Moment hierarchy for a compass–Γ-type model on a four-coordinated tetragonal net, K = (−1, −1), Γ = −0.3

Spins 1/2 with Pauli matrices σ = (X, Y, Z) sit on an infinite four-coordinated tetragonal net. Its 3D cell has eight sites (A1 to A8), and A4(1,1,1) is A4 shifted by (1,1,1) cells. Each cell's 16 bonds form two symmetry classes:
class 1, K₁ = −1: x-bonds A1–A4(1,1,1), A1–A6(0,0,−1), A2–A3, A2–A7, A3–A8(−2,0,−1), A4–A5, A5–A6, A7–A8(−1,1,1) (making chains)
class 2, K₂ = −1: y-bonds A1–A2, A1–A2(0,−1,0), A5–A8, A5–A8(0,−1,0); z-bonds A3–A4, A3–A4(−1,0,0), A6–A7(0,−2,0), A6–A7(1,−2,0) (making chains)
H = Σ K σᵞᵢσᵞⱼ + Γ Σ (σᵅᵢσᵝⱼ + σᵝᵢσᵅⱼ) counts each bond once, with Γ = −0.3. Here γ is the bond's own axis, and α and β are the other two. Bound the ground-state energy per site, e.

Bounds and proved ranges are rounded outwards (lower ends down, upper ends up). Gaps and percentages come from the printed numbers.

Let k₁, k₂ be the means of ⟨σᵞσᵞ⟩ over each class and g₁, g₂ those of ⟨σᵅσᵝ + σᵝσᵅ⟩ over each class. Then e = −k₁ − k₂ − 0.3 g₁ − 0.3 g₂. A symmetry that permutes the bonds' axes permutes X, Y and Z with them, by a rotation that includes time reversal if the permutation is odd. One bond is diagonal in Bell states, with levels 1, 1, −0.4, −1.6. Term by term, e ≥ −2 × 1.6 = −3.2000.

Any state bounds e from above. These repeat a unit along the given cell vectors, perhaps with commuting or disjoint gates on top, so that interval arithmetic can evaluate them on the infinite lattice.
optimized unit | repeated by | e ≤
eight unentangled spins | (1,0,0) (0,1,0) (0,0,1) | −1.3 + 10⁻⁶
eight spins with 16 commuting gates exp(−iθSᶻSᶻ), one a bond, in local axes | (1,0,0) (0,1,0) (0,0,1) | −1.5195
one 8-site cluster | (1,0,0) (0,1,0) (0,0,1) | −1.4187
one 16-site cluster joined by four 4-site gates | (1,1,0) (1,0,1) (0,1,1) | −1.4950

The matrix ⟨P†Q⟩ over any list of operators is positive semidefinite in every state. A ground state averaged over symmetries keeps its energy, so entries can be equated under translations and 16 point operations, and many vanish or coincide by spin symmetries and time reversal. Optimizing over the remaining entries, or moments, is a semidefinite program, whose dual certificate is verified in interval arithmetic. The list is centred on A1, with 1 included, and reach is the sum of an operator's sites' distances from the centre, in bonds. For example, with A1, A6(0,0,−1), A2, A4(1,1,1) as sites 0 to 3, the matrix's real part includes
P \ Q | X₀ | X₁ | X₃ | iZ₀Z₁ | iZ₀Z₃
X₀ | 1 | k₁ | k₁ | ⟨Y₀Z₁⟩ | ⟨Y₀Z₁⟩
X₁ | k₁ | 1 | ⟨X₁X₃⟩ | ⟨Z₀Y₁⟩ | 0
X₃ | k₁ | ⟨X₁X₃⟩ | 1 | 0 | ⟨Z₀Y₁⟩
iZ₀Z₁ | ⟨Y₀Z₁⟩ | ⟨Z₀Y₁⟩ | 0 | 1 | ⟨Z₁Z₃⟩
iZ₀Z₃ | ⟨Y₀Z₁⟩ | 0 | ⟨Z₀Y₁⟩ | ⟨Z₁Z₃⟩ | 1

rung | operators added (how many) | moments | e ≥ | relative gap to −1.5195 | uncertified k₁, k₂, g₁, g₂ | seconds
1 | X, Y, Z to reach 1 (15); H's own bond strings to reach 1 (12) | 17 | −1.7632 | 16% | 0.53, 0.69, 1.09, 0.71 | <0.1
2 | X, Y, Z to reach 2 (51) | 134 | −1.7632 | 16% | 0.53, 0.69, 1.09, 0.71 | <0.1
3 | other Pauli strings on bonds to reach 1 (24) | 134 | −1.6693 | 9.9% | 0.48, 0.67, 1.03, 0.68 | <0.1
4 | products of spins two steps apart to reach 2 (162) | 779 | −1.6279 | 7.1% | 0.44, 0.71, 1.02, 0.56 | 0.5
5 | three-spin products to reach 2 (162) | 779 | −1.6174 | 6.4% | 0.46, 0.68, 1.00, 0.60 | 0.4
6 | H's own bond strings to reach 3 (48); other Pauli strings on bonds to reach 3 (96); three-spin products to reach 3 (486) | 2885 | −1.5729 | 3.5% | 0.39, 0.73, 1.04, 0.48 | 9
Three-spin products live on connected triples.

Starting from rung 5's −1.6174, each group of operators is either dropped or extended by one shell, and the extensions' gains were used to choose rung 6:
operators | e ≥ if dropped | next reach (how many) | moments | e ≥ if extended
X, Y, Z | −1.6174 | not run | – | –
H's own bond strings | −1.6174 | 3 (48) | 1679 | −1.6119
other Pauli strings on bonds | −1.6174 | 3 (96) | 1985 | −1.5863
products of spins two steps apart | −1.6590 | not run | – | –
three-spin products | −1.6279 | 3 (486) | 2885 | −1.5730
Dropping products of spins two steps apart costs most, 0.0416 or 42% of that rung's gap. Of the extensions that were run, that of three-spin products gains most, 0.0444 or 45% of that rung's gap. Adding other Pauli strings on bonds gained 0.0939 at first, but none of that is lost by dropping them now.

Rung 6 raises the −3.2000 found by hand to −1.5729, with a separate certificate that isn't printed. So −1.5729 ≤ e ≤ −1.5195, which is 0.2195 to 0.2729 below the unentangled state's −1.3. Diagonalizing 16 sites with periods (1,1,0) (1,0,1) (0,1,1) gives an uncertified −1.5706. Minimizing and maximizing a mean under rung 5 and e ≤ −1.5195 bounds it too.
symmetry-averaged mean | rung 6, uncertified | best trial state | proved range
k₁ | 0.388 | 0.245 | 0.158 to 0.759
k₂ | 0.731 | 0.849 | 0.306 to 0.933
g₁ | 1.036 | 1.131 | not run
g₂ | 0.477 | 0.288 | −0.030 to 1.156

At other values of Γ, rung 5 and a state with commuting gates, its repeating unit and angles chosen afresh for each row, give these bounds, beside the rung's uncertified means:
Γ | e ≥ | e ≤ | relative gap | k₁ | k₂ | g₁ | g₂
−0.9 | −2.6777 | −2.4064 | 11% | 0.47 | 0.51 | 0.96 | 0.92
−0.7 | −2.3074 | −2.1055 | 9.6% | 0.46 | 0.58 | 0.98 | 0.84
−0.5 | −1.9519 | −1.8088 | 7.9% | 0.45 | 0.63 | 1.00 | 0.74
−0.1 | −1.3324 | −1.2456 | 7.0% | 0.54 | 0.69 | 0.81 | 0.28
0.1 | −1.3324 | −1.2456 | 7.0% | 0.54 | 0.69 | −0.81 | −0.28
0.5 | −1.9519 | −1.8088 | 7.9% | 0.45 | 0.63 | −1.00 | −0.74